Chiral Rabi model with a Stark term and a cross-Kerr term: fifth level of a sector

A doublet (σz = ±1, σ₊ = σ₋† = |↑⟩⟨↓|) couples to untruncated oscillators a and b. In units of a's quantum,
H = a†a + 1.25b†b + σz + 0.1σz a†a + 0.25a†a b†b + 0.8(aσ₊ + a†σ₋) + 0.8(b†σ₊ + bσ₋).
Enclose the fifth-lowest eigenvalue E among the states that H connects to |0,0,↓⟩ (no quanta in a, none in b).

Bounds are rounded outwards (lower ones down, upper ones up). Gaps and percentage errors come from the printed numbers.

aσ₊ annihilates |0,0,↓⟩, and b†σ₊ and a†σ₋ alternately generate |0,0,↓⟩, |0,1,↑⟩, |1,1,↓⟩, |1,2,↑⟩, |2,2,↓⟩, …. In this chain d(n) = ⟨n|H|n⟩ and β(n) = ⟨n−1|H|n⟩², counting sites from 0.
|j,j,↓⟩: d(2j) = j + 1.25j − 1 − 0.1j + 0.25j² = 0.25j² + 2.15j − 1, β(2j) = 0.64j.
|j,j+1,↑⟩: d(2j+1) = j + 1.25(j+1) + 1 + 0.1j + 0.25j(j+1) = 0.25j² + 2.6j + 2.25, β(2j+1) = 0.64(j+1).
Thus d = −1, 2.25, 1.4, 5.1, 4.3, 8.45, 7.7, 12.3, … and β = 0, 0.64, 0.64, 1.28, 1.28, 1.92, 1.92, 2.56, ….

For any weight q > 0, a link can lower the energy by at most qψ(n)² + (β/q)ψ(n−1)², by a completed square. So H ≥ diag R, with R(n) = d(n) − q(n) − β(n+1)/q(n+1) and q(0) = 0. For the tail, q(2j) = 0.4j and q(2j+1) = j+1 give
R(2j) = 0.25j² + 2.15j − 1 − 0.4j − 0.64 = 0.25j² + 1.75j − 1.64,
R(2j+1) = 0.25j² + 2.6j + 2.25 − (j+1) − 1.6 = 0.25j² + 1.6j − 0.35.
Beyond site 9, R(n) ≥ R(10) = 13.36 ≥ x = 5.826, so there the pivots of H − x, eliminated inwards by p(n) = d(n) − x − β(n+1)/p(n+1), are at least q(n). From q(10) = 2, rounding down:
p(9): 10.824 − 3.2/2 → 9.224
p(8): 5.774 − 3.2/9.224 → 5.427
p(7): 6.474 − 2.56/5.427 → 6.002
p(6): 1.874 − 2.56/6.002 → 1.447
p(5): 2.624 − 1.92/1.447 → 1.297
p(4): −1.526 − 1.92/1.297 → −3.007
p(3): −0.726 + 1.28/3.007 → −0.301
p(2): −4.426 + 1.28/0.301 → −0.174
p(1): −3.576 + 0.64/0.174 → 0.102
p(0): −6.826 − 0.64/0.102 → −13.101
With four negative pivots, Sylvester's law of inertia allows at most four levels below x, so E ≥ 5.826.

Cutting the chain after site 9 can only raise each level (Ritz). At x = 5.828, rounding up:
p(9): 10.822 → 10.822
p(8): 5.772 − 3.2/10.822 → 5.477
p(7): 6.472 − 2.56/5.477 → 6.005
p(6): 1.872 − 2.56/6.005 → 1.446
p(5): 2.622 − 1.92/1.446 → 1.295
p(4): −1.528 − 1.92/1.295 → −3.01
p(3): −0.728 + 1.28/3.01 → −0.302
p(2): −4.428 + 1.28/0.302 → −0.189
p(1): −3.578 + 0.64/0.189 → −0.191
p(0): −6.828 + 0.64/0.191 → −3.477
Five are negative, so E < 5.828.

Likewise, with more digits and enough sites to converge, for levels 1 to 6:
level | uncoupled | lower | upper
1 | −1 | −1.2011 | −1.2010
2 | 1.4 | 0.7376 | 0.7377
3 | 2.25 | 2.7069 | 2.7070
4 | 4.3 | 3.3965 | 3.3966
5 | 5.1 | 5.8270 | 5.8271
6 | 7.7 | 6.6189 | 6.6190
Levels 3 and 4 stay at least 0.689 apart.

Levels 4 to 6 have the mean spacing D ≈ 1.61. Each row is a separate certificate, whose pivots keep more digits than the worked ones.
last site kept | lower (pivots) | upper (chain cut there) | gap/D | time
4 | 3.85 (tail) | 6.10 | 1.4 | 3 ms
5 | 5.79 | 5.93 | 0.087 | 3 ms
6 | 5.801 | 5.858 | 0.035 | 4 ms
8 | 5.82684 | 5.82723 | 2.4e-4 | 4 ms
9 | 5.827033 | 5.827064 | 1.9e-5 | 4 ms
11 | 5.827058160 | 5.827058176 | 9.9e-9 | 4 ms
(tail): set by the least R further out.

The uncertified eigenvector's largest weights are 65% on |1,2,↑⟩, 11% on |2,3,↑⟩ and 10% on |3,3,↓⟩, with ⟨a†a⟩ ≈ 1.40, ⟨b†b⟩ ≈ 2.17 and ⟨σz⟩ ≈ 0.529. Second-order perturbation theory about site 3 gives 5.1 + 1.28/3.7 + 1.28/0.8 ≈ 7.046, which is too high by 76% of D.